O(3) quantum rotors on the simple cubic lattice

Each site of the infinite simple cubic lattice has a unit vector n with 3 components, whose squared angular momentum L² has levels l(l + 1). A site has 6 neighbours.
H = ½ Σ L_i² − 2 Σ_⟨ij⟩ n_i·n_j.
Bound the ground-state energy per site, e.

Bounds are rounded outwards (lower ones down, upper ones up). Gaps come from the printed bounds.

Write the coupling as −6n·γn, where the matrix γ has 1/6 on bonds. Then −1 ≤ γ ≤ 1, and dropping L² gives e ≥ −6. Next give each bond the share |γ_ij| of its ends' kinetic energy. Its ground state is rotation invariant, and there it is |γ_ij| times the pendulum L² − 12 cos θ, with cos θ = n_i·n_j, which is tridiagonal on the zonal harmonics C_l, since cos θ C_l = ((l + 1)C_(l+1) + l C_(l−1))/(2l + 1). Its off-diagonal entries are negative, so putting any positive numbers in place of the C_l bounds it by the least ratio of a row's value to its C_l. Successive ratios C_l/C_(l−1) = 0.634, 0.414, 0.282, 0.202, 0.176, 1, 1, … give at least −7.626. The shares add up to ½ per site, so e ≥ −3.813.

Completing a square gives L_i² ≥ div F_i − F_i² for any tangent field F_i. For a matrix B = b(γ), let F_i be the part of (Bn)_i tangent to the sphere, and s = n_i·(Bn)_i. Then L_i² ≥ 2(B_ii − s) + s² − (Bn)_i², and s² − 2s ≥ −1. What is left of H is a quadratic form in unit vectors, which its extreme eigenvalue bounds, so
e ≥ tr b − 1/2 − ½ max(b² + 12γ),
with the trace taken per site and the maximum over −1 ≤ γ ≤ 1. Closed walks give tr γ² = 6/6² = 1/6, tr γ⁴ = 90/6⁴ and tr γ⁶ = 1860/6⁶, while tr γ = tr γ³ = tr γ⁵ = 0.
b = 2.74 − 2.19γ has tr b = 2.74 and b² + 12γ = 7.5076 − 0.0012γ + 4.7961γ² ≤ 12.305, so e ≥ −3.913.
b = 3.44 − 2.03γ − 1.24γ² has tr b ≈ 3.23333 and b² + 12γ = 11.8336 − 1.9664γ − 4.4103γ² + 5.0344γ³ + 1.5376γ⁴ ≤ 12.029, so e ≥ −3.282.
b = 3.46 − 1.73γ − 0.96γ² − 0.67γ³ has tr b = 3.3 and b² + 12γ = 11.9716 + 0.0284γ − 3.6503γ² − 1.3148γ³ + 3.2398γ⁴ + 1.2864γ⁵ + 0.4489γ⁶ ≤ 12.01, so e ≥ −3.205.
The spherical model's b = √(12 − 12γ) has tr b ≥ 3.3764 by Gauss quadrature, so e ≥ −3.124, which is the spin-wave energy less 1/2, but for rounding and the error of that quadrature.

From above, independent rotors with |ψ|² = exp(κ cos θ) have ⟨cos θ⟩ = m(κ) = coth κ − 1/κ and energy ¼κm − 6m². At κ = 6.4, m = 0.8438 and e ≤ −2.921. The bound from a Jastrow state, |ψ|² = exp(−0.41 × potential energy), is only −0.633.

The table collects the lower bounds, by the degree of b. Gaps to −2.921 are relative to the best trial state's |e|, 2.921.
method | e ≥ | gap | seconds
single bonds | −3.813 | 31% | –
degree 1 | −3.913 | 34% | 0.005
degree 2 | −3.282 | 12% | 0.007
degree 3 | −3.205 | 9.7% | 0.01
degree 5 | −3.143 | 7.6% | 0.01
degree 8 | −3.128 | 7.1% | 0.08
square root | −3.124 | 6.9% | 0.09
So −3.124 ≤ e ≤ −2.921. Second-order perturbation theory gives −(3 × 4)/6 ≈ −2.000, above a trial state. Spin waves give −6 + 3.377 ≈ −2.62, above a trial state.
The structure factor S(k) averages to n² = 1 over the zone. For k ≠ 0, reflection positivity caps each component's susceptibility at 1/ε, with ε = 12(1 − γ(k)), and its double commutator with H is 2/3. So S(k) ≤ ½√(6/ε), whose average is at most ½√6 × 0.322. The rest, at least 0.60, must sit at k = 0, which proves long-range order.

With the coupling scaled, and the better lower bound's gap relative to the size of the upper bound:
factor | e ≥ (bonds) | e ≥ (square root) | e ≤ | state | gap
1/8 | −0.1681 | −0.0563 | −0.0277 | Jastrow | 103%
1/4 | −0.548 | −0.312 | −0.181 | product | 72%
1/2 | −1.531 | −1.113 | −0.943 | product | 18%
2 | −8.796 | −7.725 | −7.483 | product | 3.2%
4 | −19.365 | −17.748 | −17.449 | product | 1.7%
16 | −86.49 | −83.00 | −82.52 | product | 0.58%